Casimir bounds for V₇ as a vertex-sharing double cubane

Sites 1, 2, 3, 5, 6, 7 are V⁴⁺ (s = 1/2); site 4 is V³⁺ (s = 1). H = Σ J Sᵢ·Sⱼ over 12 bonds (model values, cm⁻¹):
J = 200 on 1–2, 2–3
J = 60 on 1–3, 2–4, 5–6, 5–7, 6–7
J = 40 on 1–4, 3–4, 4–5, 4–6, 4–7
Bound E₀, the lowest of its 192 energies, by splitting H into solvable pieces.

Bounds are rounded outwards (lower ones down, upper ones up). Gaps, the slack and its shares come from the printed numbers.

If H is a sum of pieces, E₀ is at least the sum of their lowest eigenvalues. S(A) sums the spins on the sites A, so S(A)² = Σ s(s+1) + 2Σ Sᵢ·Sⱼ. Two such spins of sizes a and b, coupled to c (written a ⊗ b → c), have S(A)·S(B) = [c(c+1) − a(a+1) − b(b+1)]/2. Images are under the 12 symmetries generated by (1 3), (6 7) and (5 6).

Minimizing each bond, E₀ ≥ −2×200×(1/2)×(1/2 + 1) − 4×60×(1/2)×(1/2 + 1) − 5×40×(1/2)×(1 + 1) − 60×(1/2)×(1 + 1) = −740. That would need S₄·S(1,2,3,5,6,7) = −6×1 = −6, below its minimum −4.

A star is a site with some of its neighbours. A linear program shares the couplings among stars:
  10 S₄·S(1,2,3,5,6,7) ≥ −10×1×(3 + 1) = −40
  30 S₁·S(2,3,4) ≥ −30×(1/2)×(2 + 1) = −45; likewise S₃·S(1,2,4)
  50 S₂·S(1,3,4) ≥ −50×(1/2)×(2 + 1) = −75
  30 S₅·S(4,6,7) ≥ −30×(1/2)×(2 + 1) = −45; likewise S₆·S(4,5,7) and S₇·S(4,5,6)
  120 S₂·S(1,3) ≥ −120×(1/2)×(1 + 1) = −120
Pairs in several pieces get their full J: 120 + 50 + 30 = 200 on 1–2; 2×30 = 60 on 1–3, 5–6; 30 + 10 = 40 on 1–4, 4–5; 50 + 10 = 60 on 2–4 (and pairs equivalent by symmetry). So E₀ ≥ −40 − 2×45 − 75 − 3×45 − 120 = −460. No weights do better: ⟨Sᵢ·Sⱼ⟩ = −0.5 on 1–2, 1–3, 1–4, 2–3, 2–4, 3–4; −5/6 on 4–5, 4–6, 4–7; −1/3 on 5–6, 5–7, 6–7 obeys all such inequalities at this energy. But it makes S(4,5,6,7)² = 4.25 + 2×(−3×5/6 − 3×1/3) = −2.75, below its minimum 0.75.

Adding triangles and tetrahedra:
  20 S(1,2,3,4)² ≥ 20×(1/2)×(3/2) = 15
  20 S₂·S(1,3,4) ≥ −20×(1/2)×(2 + 1) = −30
  20 S(4,5,6,7)² ≥ 20×(1/2)×(3/2) = 15
  10 S(1,2,3)² ≥ 10×(1/2)×(3/2) = 7.5
  120 S₂·S(1,3) ≥ −120×(1/2)×(1 + 1) = −120
  10 S(5,6,7)² ≥ 10×(1/2)×(3/2) = 7.5
Pairs in several pieces get their full J: 120 + 40 + 2×20 = 200 on 1–2; 40 + 20 = 60 on 1–3, 2–4, 5–6. Subtract the squares' s(s+1) terms, 180×0.75 + 40×2 = 215. So E₀ ≥ 15 − 30 + 15 + 7.5 − 120 + 7.5 − 215 = −320. Bicliques such as S(1,2)·S(3,4) gain nothing.

S(A)², S(B)² and S(A)·S(B) commute, so mixed pieces are solvable too, bonded or not:
  30 S(1,2)·S(3,4) + 30 S(1,2)² + 5 S(3,4)² is least at 1 ⊗ 3/2 → 1/2: 30×(−2.5) + 30×2 + 5×3.75 = 3.75 [2 images]
  20 S(4,5,6,7)² ≥ 20×(1/2)×(3/2) = 15
  55 S(1,2,3)² ≥ 55×(1/2)×(3/2) = 41.25
  10 S(5,6,7)² ≥ 10×(1/2)×(3/2) = 7.5
  −110 S₁·S₃ ≥ −110×(1/2)×(1/2) = −27.5
Pairs in several pieces get their full J: 110 + 60 + 30 = 200 on 1–2; 110 + 2×30 − 110 = 60 on 1–3; 30 + 10 = 40 on 1–4; 2×30 = 60 on 2–4; 40 + 20 = 60 on 5–6 (and pairs equivalent by symmetry). Subtract the squares' s(s+1) terms, 385×0.75 + 30×2 = 348.75. So E₀ ≥ 2×3.75 + 15 + 41.25 + 7.5 − 27.5 − 348.75 = −305.

Any state's mean energy bounds E₀ from above. A collinear state with 2, 4, 5 down frustrates 1–3, 2–4, 4–5, 6–7 and gives −2×50 − 4×20 − 2×15 + 2×15 + 20 + 30 = −130. In a coupled state Sᵢ acts as gᵢS(A) (projection theorem), with g = 1 at first. Joining A to B adds the energy K times the product S(A)·S(B), where K = Σ J gᵢgⱼ over the bonds between them:
  Align S(1,3) to 1: g = 1/2, inner bonds 60×0.25 = 15.
  S₄ with S₇, 1 ⊗ 1/2 → 1/2: product (0.75 − 2 − 0.75)/2 = −1, K = 40, energy −40; g scales by (2 − 1)/0.75 = 4/3 and −1/3.
  S₅ with S₆, 1/2 ⊗ 1/2 → 0: product (0 − 0.75 − 0.75)/2 = −0.75, K = 60, energy −45.
  S₂ with S(4,7), 1/2 ⊗ 1/2 → 1: product (2 − 0.75 − 0.75)/2 = 0.25, K = 60×(4/3) = 80, energy 20; g scales by 1/2 and 1/2.
  S(1,3) with S(2,4,7), 1 ⊗ 1 → 0: product (0 − 2 − 2)/2 = −2, K = 2×200×(1/2)×(1/2) + 2×40×(1/2)×(2/3) = 380/3, energy −760/3.
So E₀ ≤ 15 − 40 − 45 + 20 − 760/3 = −910/3, with S = 0.

method | certified E₀ | relative gap to −303.654
12 bonds | ≥ −740.00 | 144%
+ 81 stars | ≥ −460.00 | 51%
+ 10 triangles and tetrahedra | ≥ −320.00 | 5.4%
+ 6 bicliques | ≥ −320.00 | 5.4%
6 pieces as above | ≥ −305.00 | 0.44%
SDP, ⟨O†O⟩ ≥ 0 for O linear in the spins (8 moments, <0.1 s) | ≥ −373.67 | 23%
SDP, O quadratic (33 moments, <0.1 s) | ≥ −303.655 | <0.001%
collinear | ≤ −130.00 | 57%
coupled | ≤ −303.33 | 0.11%
diagonalization (blocks ≤ 19, <0.1 s) | −303.655 to −303.654 | 0

Uncertified ⟨Sᵢ·Sⱼ⟩, averaged over images, in one of the degenerate ground states (coupled state in brackets): −0.499 (−0.500) on 1–2, 0.250 (0.250) on 1–3, −0.651 (−0.667) on 1–4, 0.300 (0.333) on 2–4, −0.333 (−0.333) on 4–5, −0.250 (−0.250) on 5–6. The last split's slack, −303.654 + 305 = 1.346, divides among its pieces by how far their means in that state (from unrounded correlations) exceed their minima:
piece | mean | minimum | share with images
30 S(1,2)·S(3,4) + 30 S(1,2)² + 5 S(3,4)² | 4.293 | 3.75 | 81%
55 S(1,2,3)² | 41.44 | 41.25 | 14%
20 S(4,5,6,7)² | 15.069 | 15 | 5%
10 S(5,6,7)² | 7.5 | 7.5 | 0%
−110 S₁·S₃ | −27.5 | −27.5 | 0%

Diagonalization finds S = 0 for the ground state. It puts other total spins, led by 1, above −267.94, so at least 35.714 cm⁻¹ higher.